Handy–Bessis bounds for the asymmetric double well x⁴ − 3x³ + 0.5x²

A particle on the whole line has H = ½p² + V, with V = x⁴ − 3x³ + 0.5x² and ħ = m = 1. V has a local minimum of −6.14 at x ≈ 2.13; a local minimum of 0 at x = 0; a local maximum of 0.00223 at x ≈ 0.117. Bound the lowest level, E₀.

Bounds, including derived ones, are rounded outwards (lower ones down, upper ones up). Widths come from the printed numbers.

The lowest state has no node, so μₜ = ∫xᵗψ dx are the moments of a positive measure. For a test function h, (H − E)h = R with
  R = −0.5h″ + (x⁴ − 3x³ + 0.5x² − E)h.
At E = E₀, ∫Rψ dx = 0. Taking h = xᵗ gives
  μₜ₊₄ − 3μₜ₊₃ + 0.5μₜ₊₂ − Eμₜ − 0.5t(t − 1)μₜ₋₂ = 0
With μ₀ = 1, in terms of E, μ₁, μ₂ and μ₃,
  μ₄ = E − 0.5μ₂ + 3μ₃
  μ₅ = 3E + Eμ₁ − 1.5μ₂ + 8.5μ₃
  μ₆ = 1 + 8.5E + 3Eμ₁ − 4.25μ₂ + Eμ₂ + 24μ₃
  μ₇ = 3 + 24E + 3μ₁ + 8.5Eμ₁ − 12μ₂ + 3Eμ₂ + 67.75μ₃ + Eμ₃

Their Hankel matrix must be positive. For instance,
  μ₂μ₄ − μ₃² = Eμ₂ − 0.5μ₂² + 3μ₂μ₃ − μ₃² ≥ 0
  μ₄μ₆ − μ₅² = E − 0.5E² − 3E²μ₁ − 0.5μ₂ + 0.5Eμ₂ + E²μ₂ + 3μ₃ − 1.5Eμ₃ − E²μ₁² + 1.5Eμ₁μ₂ − 8Eμ₁μ₃ − 0.125μ₂² − 0.5Eμ₂² + 0.75μ₂μ₃ + 3Eμ₂μ₃ − 0.25μ₃² ≥ 0
Where that fails, some h has R > 0, which the integral above forbids at E₀. At E = −5.4,
  h = x⁴ − 8x³ + 21x² − 21x + 10
  h″ = 12x² − 48x + 42
  R = x⁸ − 11x⁷ + 45.5x⁶ − 88x⁵ + 88.9x⁴ − 83.7x³ + 112.4x² − 89.4x + 33
R is positive, with minimum 0.075 at x ≈ 2.14. As h > 0 too, the local energy E + R/h exceeds E, and E₀ > −5.4 (Barta).
At E = −3.5,
  h = x⁸ − 10x⁷ + 36x⁶ − 57x⁵ + 54x⁴ − 88x³ + 140x² − 131x + 54
  h″ = 56x⁶ − 420x⁵ + 1080x⁴ − 1140x³ + 648x² − 528x + 280
  R = x¹² − 13x¹¹ + 66.5x¹⁰ − 170x⁹ + 246.5x⁸ − 313.5x⁷ + 529x⁶ − 584.5x⁵ + 166x⁴ + 34.5x³ + 193x² − 194.5x + 49
R is positive, with minimum 0.88 at x ≈ 2.57. Here h changes sign at x ≈ 0.966 and 2.91. Kept only where h < 0, so that hR < 0, the test function is a trial state of energy below E, so E₀ < −3.5.
The table has the best bounds found as more moments are used, each with an exactly checked h. Diagonalization guides the search for E. The interval's width is relative to the first excitation energy, E₁ − E₀ ≈ 3.32.

moments up to | matrix size | E₀ | width | seconds
x⁴ | 3 | ≥ −6.2 | — | 0.01
x⁶ | 4 | ≥ −6.2 | — | 0.02
x⁸ | 5 | ≥ −5.1 | — | 0.02
x¹⁰ | 6 | [−4.9, −0.6] | 1.3 | 0.02
x¹² | 7 | [−4.8, −3.70] | 0.33 | 0.03
x¹⁴ | 8 | [−4.34, −3.71] | 0.19 | 0.04
x¹⁶ | 9 | [−4.32, −4.05] | 0.081 | 0.04
x²⁰ | 11 | [−4.192, −4.136] | 0.017 | 0.05
x²⁴ | 13 | [−4.1793, −4.168] | 0.0034 | 0.09
x²⁸ | 15 | [−4.1762, −4.1742] | 6.0×10⁻⁴ | 0.1
x³² | 17 | [−4.17502, −4.17470] | 9.6×10⁻⁵ | 0.2
x⁴⁰ | 21 | [−4.1748369, −4.1748287] | 2.5×10⁻⁶ | 0.4

Any positive factor may multiply both the measure and the test function, which changes the recursion. With moments up to x²⁰, and factors scaled to the diagonalized state's size:

factor | E₀ | width
exp(−0.02x²) | [−4.190, −4.137] | 0.016
exp(−0.06x²) | [−4.189, −4.141] | 0.014
exp(−0.16x²) | [−4.194, −4.156] | 0.011

With the factor exp(−0.16x²),
  R = −0.5h″ + 0.32xh′ + (x⁴ − 3x³ + 0.4488x² + 0.16 − E)h
  μₜ₊₄ − 3μₜ₊₃ + 0.4488μₜ₊₂ + [0.16(2t + 1) − E]μₜ − 0.5t(t − 1)μₜ₋₂ = 0
At E = −4.8,
  h = x⁶ − 8x⁵ + 22x⁴ − 26x³ + 20x² − 17x + 11.4
  h′ = 6x⁵ − 40x⁴ + 88x³ − 78x² + 40x − 17
  h″ = 30x⁴ − 160x³ + 264x² − 156x + 40
  R = x¹⁰ − 11x⁹ + 46.4488x⁸ − 95.5904x⁷ + 114.7536x⁶ − 141.1488x⁵ + 193.656x⁴ − 115.7496x³ − 14.88368x² − 11.76x + 36.544
R is positive, with minimum 0.29 at x ≈ 2.12. Also h > 0, so E₀ > −4.8.

moments up to | E₀ with this factor | width | seconds
x⁴ | ≥ −6.3 | — | 0.02
x⁶ | [−5.8, 2.3] | 2.4 | 0.04
x⁸ | [−5.4, −0.6] | 1.4 | 0.04
x¹⁰ | [−4.63, −1.0] | 1.1 | 0.04
x¹² | [−4.59, −3.6] | 0.30 | 0.05
x¹⁴ | [−4.40, −3.97] | 0.13 | 0.05
x¹⁶ | [−4.23, −4.02] | 0.063 | 0.06
x²⁰ | [−4.194, −4.156] | 0.011 | 0.09
x²⁴ | [−4.1794, −4.1730] | 0.0019 | 0.1
x²⁸ | [−4.17527, −4.1742] | 3.2×10⁻⁴ | 0.2
x³² | [−4.174881, −4.17472] | 4.8×10⁻⁵ | 0.2
x⁴⁰ | [−4.1748361, −4.1748326] | 1.1×10⁻⁶ | 0.4

E₀ is concave in the coefficient of x⁴ in V, with slope ⟨x⁴⟩. The same method gives E₀ ≥ −4.2718873 at 0.995 and E₀ ≥ −4.0799458 at 1.005. The chords to E₀ ≤ −4.1748326 at 1 put ⟨x⁴⟩ in [18.97, 19.42], and diagonalization gives 19.19.

Let E* be the lowest level for V = x⁴ − 1.5x³ + 0.5x². With test functions exp(−0.16x²) h,
  R = −0.5h″ + 0.32xh′ + (x⁴ − 1.5x³ + 0.4488x² + 0.16 − E)h
  μₜ₊₄ − 1.5μₜ₊₃ + 0.4488μₜ₊₂ + [0.16(2t + 1) − E]μₜ − 0.5t(t − 1)μₜ₋₂ = 0
  μ₄ = (−200 + 1250E − 561μ₂ + 1875μ₃)/1250
  μ₅ = (−600 + 3750E − 1200μ₁ + 2500Eμ₁ − 1683μ₂ + 4503μ₃)/2500
  μ₆ = (2224400 + 5628750E − 2250000μ₁ + 4687500Eμ₁ − 5026183μ₂ + 3125000Eμ₂ + 6339375μ₃)/3125000
At E = 0.44,
  h = x⁶ + 3x⁴ − 20x³ − 60x² + 80x + 178
  h′ = 6x⁵ + 12x³ − 60x² − 120x + 80
  h″ = 30x⁴ + 36x² − 120x − 120
  R = x¹⁰ − 1.5x⁹ + 3.4488x⁸ − 24.5x⁷ − 27.0136x⁶ + 161.024x⁵ + 19.072x⁴ − 244.696x³ + 40.2864x² + 63.2x + 10.16
R is positive, with minimum 0.076 at x ≈ 1.04. Also h > 0, so E* > 0.44.
At E = 0.8,
  h = x⁶ − 3x⁵ − 20x⁴ + 60x³ + 200x² − 200x − 360
  h′ = 6x⁵ − 15x⁴ − 80x³ + 180x² + 400x − 200
  h″ = 30x⁴ − 60x³ − 240x² + 360x + 400
  R = x¹⁰ − 4.5x⁹ − 15.0512x⁸ + 88.6536x⁷ + 102.304x⁶ − 475.952x⁵ + 1.96x⁴ + 499.44x³ − 41.568x² − 116x + 30.4
R is positive, with minimum 2.1 at x ≈ −0.755. Here h changes sign at x ≈ −1.10 and 1.72, so E* < 0.8.
Moments up to x⁴⁰ put E* in [0.57540080, 0.57540083], and E* − E₀ in [4.75023340, 4.75023693].